Squares of differential operators for a quartic dispersion

(a) On the line, with p = −i d/dx, let H = p⁴ + 3px²p + 2p² + 6x⁴ + x². Enclose E₀, the infimum of ⟨H⟩.
(b) As in (a), with H = p⁴ + 3px²p + 2p² + 6x⁴ + 3x².
(c) As in (a), with H = p⁴ + 3px²p + 2p² + 6x⁴ + 4x².

Bounds are rounded outwards (lower ones down, upper ones up). Gaps and percentages come from the rounded numbers as printed.

(a) H is real, so take ψ real. Products are reduced by parts: ∫fψψ′ = −½∫f′ψ², ∫fψ′ψ″ = −½∫f′ψ′² and ∫fψψ″ = ∫(½f″ψ² − fψ′²).

The squares
  ‖ψ″ − (3/2)x²ψ + (4/3)ψ‖² = ⟨p⁴ + 3px²p − (8/3)p² + (9/4)x⁴ − 4x² − 11/9⟩
  (15/4)‖x²ψ − (4/15)ψ‖² = ⟨(15/4)x⁴ − 2x² + 4/15⟩
  (14/3)‖ψ′ + (17/14)xψ‖² = ⟨(14/3)p² + (289/42)x² − 17/3⟩
  (5/42)‖xψ‖² = ⟨(5/42)x²⟩
add up to ⟨H − 298/45⟩, so E₀ ≥ 298/45 > 6.622.

Mixing xψ′ into the squares does better:
  ‖ψ″ + (29/12)x²ψ + (11/4)xψ′ + (4/3)ψ‖² = ⟨p⁴ + (131/48)px²p − (65/12)p² + (841/144)x⁴ − (1943/144)x² + 53/18⟩
  (23/144)‖x²ψ + (27/23)xψ′ − (8/23)ψ‖² = ⟨(81/368)px²p + (23/144)x⁴ − (97/144)x² + 35/414⟩
  (7/138)‖xψ′ + (9/7)ψ‖² = ⟨(7/138)px²p + 3/161⟩
  (89/12)‖ψ′ + (127/89)xψ‖² = ⟨(89/12)p² + (16129/1068)x² − 127/12⟩
  (23/356)‖xψ‖² = ⟨(23/356)x²⟩
These add up to ⟨H − 211/28⟩, so E₀ ≥ 211/28 > 7.535.

The state e^(−3x²/4) has ⟨p⁴⟩ = 27/16, ⟨px²p⟩ = 3/4, ⟨p²⟩ = 3/4, ⟨x⁴⟩ = 1/3 and ⟨x²⟩ = 1/3, so E₀ ≤ 27/16 + 9/4 + 3/2 + 2 + 1/3 = 373/48 < 7.771.

So 7.535 ≤ E₀ ≤ 7.771, a gap of 3.8% of the height above the least value of H's Weyl symbol (6.23). Numerically (uncertified) E₀ ≈ 7.7321. On the same scale the lower bounds 6.622 and 7.535 miss it by 18% and 3.2%, and the upper by 0.62%.

(b) The squares
  ‖ψ″ − (3/2)x²ψ + ψ‖² = ⟨p⁴ + 3px²p − 2p² + (9/4)x⁴ − 3x² − 2⟩
  (15/4)‖x²ψ − (2/5)ψ‖² = ⟨(15/4)x⁴ − 3x² + 3/5⟩
  4‖ψ′ + (3/2)xψ‖² = ⟨4p² + 9x² − 6⟩
add up to ⟨H − 37/5⟩, so E₀ ≥ 37/5 = 7.4.

Mixing xψ′ into the squares does better:
  ‖ψ″ + (7/3)x²ψ + (8/3)xψ′ + (4/3)ψ‖² = ⟨p⁴ + (22/9)px²p − (16/3)p² + (49/9)x⁴ − (112/9)x² + 26/9⟩
  (5/9)‖x²ψ + (4/5)xψ′ − (1/5)ψ‖² = ⟨(16/45)px²p + (5/9)x⁴ − (14/9)x² + 1/9⟩
  (1/5)‖xψ′ + ψ‖² = ⟨(1/5)px²p⟩
  (22/3)‖ψ′ + (3/2)xψ‖² = ⟨(22/3)p² + (33/2)x² − 11⟩
  (1/2)‖xψ‖² = ⟨(1/2)x²⟩
These add up to ⟨H − 8⟩, so E₀ ≥ 8.

The state e^(−3x²/4) has ⟨p⁴⟩ = 27/16, ⟨px²p⟩ = 3/4, ⟨p²⟩ = 3/4, ⟨x⁴⟩ = 1/3 and ⟨x²⟩ = 1/3, so E₀ ≤ 27/16 + 9/4 + 3/2 + 2 + 1 = 135/16 < 8.44.

So 8.00 ≤ E₀ ≤ 8.44, a gap of 6.4% of the height above the least value of H's Weyl symbol (6.91). Numerically (uncertified) E₀ ≈ 8.409. On the same scale the lower bounds 7.40 and 8.00 miss it by 15% and 5.9%, and the upper by 0.45%.

(c) The squares
  ‖ψ″ − (3/2)x²ψ + (3/2)ψ‖² = ⟨p⁴ + 3px²p − 3p² + (9/4)x⁴ − (9/2)x² − 3/4⟩
  (15/4)‖x²ψ − (1/5)ψ‖² = ⟨(15/4)x⁴ − (3/2)x² + 3/20⟩
  5‖ψ′ + (7/5)xψ‖² = ⟨5p² + (49/5)x² − 7⟩
  (1/5)‖xψ‖² = ⟨(1/5)x²⟩
add up to ⟨H − 38/5⟩, so E₀ ≥ 38/5 = 7.6.

Mixing xψ′ into the squares does better:
  ‖ψ″ + (29/12)x²ψ + (11/4)xψ′ + (17/12)ψ‖² = ⟨p⁴ + (131/48)px²p − (67/12)p² + (841/144)x⁴ − (1885/144)x² + 53/18⟩
  (23/144)‖x²ψ + (27/23)xψ′ − (13/23)ψ‖² = ⟨(81/368)px²p + (23/144)x⁴ − (107/144)x² + 65/414⟩
  (7/138)‖xψ′ + (6/7)ψ‖² = ⟨(7/138)px²p − 1/161⟩
  (91/12)‖ψ′ + (139/91)xψ‖² = ⟨(91/12)p² + (19321/1092)x² − 139/12⟩
  (51/364)‖xψ‖² = ⟨(51/364)x²⟩
These add up to ⟨H − 713/84⟩, so E₀ ≥ 713/84 > 8.488.

The state e^(−3x²/4) has ⟨p⁴⟩ = 27/16, ⟨px²p⟩ = 3/4, ⟨p²⟩ = 3/4, ⟨x⁴⟩ = 1/3 and ⟨x²⟩ = 1/3, so E₀ ≤ 27/16 + 9/4 + 3/2 + 2 + 4/3 = 421/48 < 8.771.

So 8.488 ≤ E₀ ≤ 8.771, a gap of 3.9% of the height above the least value of H's Weyl symbol (7.24). Numerically (uncertified) E₀ ≈ 8.7376. On the same scale the lower bounds 7.600 and 8.488 miss it by 16% and 3.4%, and the upper by 0.46%.